Casimir bounds for Mn₈ as an elongated triangular bipyramid

All 8 sites are Mn³⁺ (s = 2). H = Σ J Sᵢ·Sⱼ over 15 bonds (model values, cm⁻¹):
J = 20 on 1–4, 1–7, 2–5, 2–7, 3–6, 3–7, 4–8, 5–8, 6–8
J = 6 on 1–2, 1–3, 2–3, 4–5, 4–6, 5–6
Bound E₀, the lowest of its 390,625 energies, by splitting H into solvable pieces.

Bounds are rounded outwards (lower ones down, upper ones up). Gaps, the slack and its shares come from the printed numbers.

If H is a sum of pieces, E₀ is at least the sum of their lowest eigenvalues. S(A) sums the spins on the sites A, so S(A)² = Σ s(s+1) + 2Σ Sᵢ·Sⱼ. Two such spins of sizes a and b, coupled to c (written a ⊗ b → c), have S(A)·S(B) = [c(c+1) − a(a+1) − b(b+1)]/2. Images are under the 12 symmetries generated by (2 3)(5 6), (1 2)(4 5) and (1 4)(2 5)(3 6)(7 8).

Minimizing each bond, E₀ ≥ −6×6×2×(2 + 1) − 9×20×2×(2 + 1) = −1296. That would need S₁·S(2,3,4,7) = −4×6 = −24, below its minimum −18.

A star is a site with some of its neighbours. A linear program shares the couplings among stars:
  3 S₁·S(2,3,4,7) ≥ −3×2×(8 + 1) = −54 [6 images]
  10 S₇·S(1,2,3) ≥ −10×2×(6 + 1) = −140; likewise S₈·S(4,5,6)
  7 S₁·S(4,7) ≥ −7×2×(4 + 1) = −70; likewise S₂·S(5,7), S₃·S(6,7), S₄·S(1,8), S₅·S(2,8) and S₆·S(3,8)
Pairs in several pieces get their full J: 2×3 = 6 on 1–2; 2×7 + 2×3 = 20 on 1–4; 10 + 7 + 3 = 20 on 1–7 (and pairs equivalent by symmetry). So E₀ ≥ −6×54 − 2×140 − 6×70 = −1024. No weights do better: ⟨Sᵢ·Sⱼ⟩ = −4 on 1–2, 1–3, 2–3, 4–5, 4–6, 5–6; −16/3 on 1–4, 2–5, 3–6; −14/3 on 1–7, 2–7, 3–7, 4–8, 5–8, 6–8 obeys all such inequalities at this energy. But it makes S(1,2,3,7)² = 24 + 2×(−3×4 − 3×14/3) = −28, below its minimum 0.

Adding triangles and tetrahedra:
  3 S(1,2,3,7)² ≥ 0; likewise S(4,5,6,8)²
  4 S₇·S(1,2,3) ≥ −4×2×(6 + 1) = −56; likewise S₈·S(4,5,6)
  10 S₁·S(4,7) ≥ −10×2×(4 + 1) = −100; likewise S₂·S(5,7), S₃·S(6,7), S₄·S(1,8), S₅·S(2,8) and S₆·S(3,8)
Pairs in several pieces get their full J: 2×10 = 20 on 1–4; 10 + 6 + 4 = 20 on 1–7 (and pairs equivalent by symmetry). Subtract the squares' s(s+1) terms, 24×6 = 144. So E₀ ≥ −2×56 − 6×100 − 144 = −856. Bicliques such as S(1,2)·S(3,7) gain nothing.

S(A)², S(B)² and S(A)·S(B) commute, so mixed pieces are solvable too, bonded or not:
  −3 S(1,2)·S(3,6,8) + 0.6 S(1,2)² + 2 S(3,6,8)² is least at 4 ⊗ 3 → 7: −3×12 + 0.6×20 + 2×12 = 0 [6 images]
  3 S(1,2)·S(4,5,7) + 2.625 S(1,2)² + 0.75 S(4,5,7)² is least at 4 ⊗ 6 → 2: 3×(−28) + 2.625×20 + 0.75×42 = 0 [6 images]
  10 S₇·S(1,2,3) + 1.825 S(1,2,3)² is least at 2 ⊗ 5 → 3: 10×(−12) + 1.825×30 = −65.25 [2 images]
  −S₇·S(4,5,6) + 0.2 S(4,5,6)² is least at 2 ⊗ 5 → 7: −10 + 0.2×30 = −4 [2 images]
Pairs in several pieces get their full J: 5.25 + 3.65 + 1.5 + 1.2 + 0.4 − 2×3 = 6 on 1–2; 2×4 + 4×3 = 20 on 1–4; 2×3 − 2×3 = 0 on 1–5; 10 + 4 + 2×3 = 20 on 1–7; 4 + 2×1.5 − 1 − 2×3 = 0 on 1–8 (and pairs equivalent by symmetry). Subtract the squares' s(s+1) terms, 100.35×6 = 602.1. So E₀ ≥ −2×65.25 − 2×4 − 602.1 = −740.6.

Any state's mean energy bounds E₀ from above. A collinear state with 4, 5, 6, 7 down frustrates 1–2, 1–3, 2–3, 4–5, 4–6, 5–6 and gives −9×80 + 6×24 = −576. In a coupled state Sᵢ acts as gᵢS(A) (projection theorem), with g = 1 at first. Joining A to B adds the energy K times the product S(A)·S(B), where K = Σ J gᵢgⱼ over the bonds between them:
  Align S(1,8) to 4: g = 1/2.
  Align S(6,7) to 4: g = 1/2.
  S(1,8) with S₄, 4 ⊗ 2 → 2: product (6 − 20 − 6)/2 = −10, K = 2×20×(1/2) = 20, energy −200; g scales by (20 − 10)/6 = 5/3 and −2/3.
  S(1,4,8) with S₂, 2 ⊗ 2 → 4: product (20 − 6 − 6)/2 = 4, K = 6×(5/6) = 5, energy 20; g scales by 1/2 and 1/2.
  S₃ with S(6,7), 2 ⊗ 4 → 2: product (6 − 6 − 20)/2 = −10, K = 2×20×(1/2) = 20, energy −200; g scales by (6 − 10)/6 = −2/3 and 5/3.
  S(3,6,7) with S₅, 2 ⊗ 2 → 4: product (20 − 6 − 6)/2 = 4, K = 6×(5/6) = 5, energy 20; g scales by 1/2 and 1/2.
  S(1,2,4,8) with S(3,5,6,7), 4 ⊗ 4 → 0: product (0 − 20 − 20)/2 = −20, K = 2×6×(−1/3)×(5/12) + 2×20×(5/12)×(5/12) + 2×6×(−1/3)×(1/2) + 20×(1/2)×(1/2) + 2×20×(5/12)×(1/2) = 299/18, energy −2990/9.
So E₀ ≤ −2×200 + 2×20 − 2990/9 = −6230/9, with S = 0.

method | certified E₀ | relative gap to −725.72
15 bonds | ≥ −1296.00 | 79%
+ 74 stars | ≥ −1024.00 | 41%
+ 10 triangles and tetrahedra | ≥ −856.00 | 18%
+ 9 bicliques | ≥ −856.00 | 18%
16 pieces as above | ≥ −740.60 | 2.1%
best mixed pieces found (<0.1 s) | ≥ −740.42 | 2.0%
SDP, ⟨O†O⟩ ≥ 0 for O linear in the spins (6 moments, <0.1 s) | ≥ −864.01 | 19%
SDP, O quadratic (59 moments, 0.1 s) | ≥ −730.29 | 0.63%
collinear | ≤ −576.00 | 21%
coupled | ≤ −692.22 | 4.6%
matrix-product state (80 multiplets kept, S = 0, 1 s) | ≤ −725.72 | 0

Uncertified ⟨Sᵢ·Sⱼ⟩, averaged over images, in the matrix-product state (coupled state in brackets): 2.76 (3.15) on 1–2, −5.34 (−5.00) on 1–4, −4.21 (−4.21) on 1–7. The last split's slack, −725.72 + 740.6 = 14.88, divides among its pieces by how far their means in that state (from unrounded correlations) exceed their minima:
piece | mean | minimum | share with images
−3 S(1,2)·S(3,6,8) + 0.6 S(1,2)² + 2 S(3,6,8)² | 1.11 | 0 | 45%
10 S₇·S(1,2,3) + 1.825 S(1,2,3)² | −63.1 | −65.25 | 29%
3 S(1,2)·S(4,5,7) + 2.625 S(1,2)² + 0.75 S(4,5,7)² | 0.43 | 0 | 17%
−S₇·S(4,5,6) + 0.2 S(4,5,6)² | −3.35 | −4 | 9%